The 5gγ level of LiH³⁺ at R = 4 bohr

An electron in ℝ³ has H = −½Δ − 3/r_A − 1/r_B in atomic units, with A and B fixed 4 apart. In ξ = (r_A+r_B)/4 and η = (r_B−r_A)/4, 5gγ has axial angular momentum m = 4, no node in ξ and no node in η. We enclose the 5gγ eigenvalue E.

Bounds are rounded outwards (lower ones down, upper ones up). Gaps and percentages come from the printed numbers, unless stated otherwise.

At R = 0 the level is the 5g state of charge 4, at −8/25. At large R, 5gγ becomes A's n = 5 parabolic state with n₁ = 0, n₂ = 0, at −9/50. The united-atom series −8/25 + (32/20625)R² estimates −0.2952, without proof.

With E = −(1/8)p², 2r_Ar_B(H−E) splits into
X = −∂(ξ²−1)∂ + 16/(ξ²−1) + p²(ξ²−1) − 16ξ on ξ > 1 and Y = −∂(1−η²)∂ + 16/(1−η²) + p²(1−η²) − 8η on |η| < 1.
Let α be X's lowest eigenvalue, and β Y's lowest. Both grow with p, and they cancel at the p of 5gγ. So any p and λ with α ≥ λ ≥ −β prove E ≥ −(1/8)p², and the reverse inequalities prove the reverse.

For a lower bound take p = 1.56 and λ = −21.5, and put ν = 16/2p = 200/39 and x = 3.12(ξ−1). Expand in Laguerre functions, f = x² e^(−x/2) Σ cₖLₖ⁽⁴⁾(x), whose squared norms go as the binomials C(k+4,4). X is the diagonal 6.24(k+5/2) − ν(ν−1) − 16, plus D†D with D = x d/dx + x/2 − 161/39, minus 24.96/(x+6.24). D†D is a sum of squares that link neighbouring k. The last term is −4 plus more squares, since f²x/(x+6.24) is the minimum of (f−d)² + xd²/6.24 over a second series d with coefficients dₖ. Dropping the squares that reach k ≥ 3 can only lower X + 21.5. It leaves a diagonal tail ≥ 14.6 and this form, exact in the proof and rounded here:
−4.070c₀² + 10.85c₁² + 126.1c₂² + (2.128c₀ + 5c₁)² + 5(1.128c₁ + 6c₂)² + 4(c₀ − d₀)² + 20(c₁ − d₁)² + 60(c₂ − d₂)² + 3.205(d₀ − d₁)² + 19.23(d₁ − d₂)².
Gaussian elimination, here and below on the exact form, gives the pivots 7.21 (d₀), 2.24 (c₀), 39.6 (d₁), 8.26 (c₁), 66.1 (d₂), 207 (c₂). Each negative one counts an eigenvalue under λ, and with no negative pivot, α ≥ −21.5.

On series Σ (2l+1)uₗPₗ⁽⁴⁾(η) of associated Legendre functions, Y − 21.5 has the form Σ C(l+4,8)[(2l+1)(l²+l−29.5)uₗ² + 8(l+5)(uₗ−uₗ₊₁)² + 2.4336(l+5)(l+6)(uₗ−uₗ₊₂)²/(2l+3)]. Dropping the squares that reach l ≥ 8 leaves a tail ≥ 42.5 and this symmetric 4×4 band matrix:
l | diagonal | to l+1 | to l+2 | pivot
4 | 6.411 | −72 | −19.91 | 6.41
5 | 1027 | −720 | −185.3 | 218
6 | 12012 | −3960 | – | 7871
7 | 69733 | – | – | 66695
With no negative pivot, β ≥ 21.5 and E ≥ −(1/8)(1.56)² ≥ −0.3042.

For an upper bound keep every square, but set the coefficients with k ≥ 3 or l ≥ 8 to zero, which can only raise α and β. At p = 1.55, λ = −21.6 and ν = 160/31, X + 21.6 gives
−4.378c₀² + 9.112c₁² + 120.3c₂² + (2.161c₀ + 5c₁)² + 5(1.161c₁ + 6c₂)² + 15(0.1613c₂)² + 4(c₀ − d₀)² + 20(c₁ − d₁)² + 60(c₂ − d₂)² + 3.226(d₀ − d₁)² + 19.35(d₁ − d₂)² + 67.74d₂²,
which is about −25 at (d₀, c₀, d₁, c₁, d₂, c₂) = (17, 32, −2, −7, 0, 1), so α < −21.6. Y − 21.6 gives Σ C(l+4,8)[(2l+1)(l²+l−29.6)uₗ² + 8(l+5)(uₗ−uₗ₊₁)² + 2.4025(l+5)(l+6)(uₗ−uₗ₊₂)²/(2l+3)], which is about −246 at (u₄, u₅, u₆, u₇) = (100, 8, 1, 0). So β < 21.6 and E < −0.3003.

Keeping N Laguerre and L Legendre terms, and tuning p, gives these bounds on E. The spreads are the distances between the two bounds on α, and on β, at the true p.
N | L | α spread | β spread | lower | upper | gap/(−E) | time
0 | 0 | – | – | −0.501 | none | – | 5 ms
2 | 2 | 0.4 | 3 | −0.340 | −0.299 | 14% | 7 ms
3 | 4 | 0.0002 | 0.004 | −0.301222 | −0.301175 | 0.016% | 8 ms
3 | 6 | 0.0002 | 1×10⁻⁶ | −0.3011782 | −0.3011763 | 0.00063% | 7 ms
4 | 6 | 2×10⁻⁶ | 1×10⁻⁶ | −0.301177033 | −0.301177005 | 9.3×10⁻⁶% | 8 ms
The first row, with no squares, solves 10p + 8/p − 64/p² = 8. With long cuts but one whole group of squares omitted, the bound is −0.397 without 8(1−η) (32% too low), −0.328 without p²(1−η²) (8.9% too low), −0.327 without D†D (8.6% too low) and −0.324 without the differences of the dₖ (7.6% too low). The estimate −0.2952 was 2.0% too high.

Uncertified, the eigenfunctions of X and Y for 5gγ have ⟨ξ⟩ = 3.338, ⟨ξ²⟩ = 12.02, ⟨η⟩ = 0.149 and ⟨η²⟩ = 0.110. So ⟨1/r_A⟩ = (1/2)(3.338 + 0.149)/(12.02 − 0.110) = 0.146, ⟨1/r_B⟩ = (1/2)(3.338 − 0.149)/(12.02 − 0.110) = 0.134. Their unrounded values give ⟨−½Δ⟩ = 0.272 and, by the virial theorem, dE/dR = 0.0073.

Changing B's charge at R = 4, cuts that reach a gap of 0.01% before rounding give:
Z_B | p | N | L | E
0 | 1.2 | 3 | 5 | [−0.18001, −0.17999]
0.25 | 1.3 | 3 | 5 | [−0.20788, −0.20787]
0.5 | 1.4 | 3 | 5 | [−0.23739, −0.23738]
0.75 | 1.5 | 3 | 5 | [−0.26850, −0.26849]
1 | 1.6 | 3 | 5 | [−0.30118, −0.30117]
1.25 | 1.6 | 3 | 5 | [−0.33542, −0.33541]
1.5 | 1.7 | 3 | 5 | [−0.37119, −0.37118]
The lowest m = 4 level is concave in Z_B, with slope −⟨1/r_B⟩, so the chords beside 1 prove 0.130 ≤ ⟨1/r_B⟩ ≤ 0.137.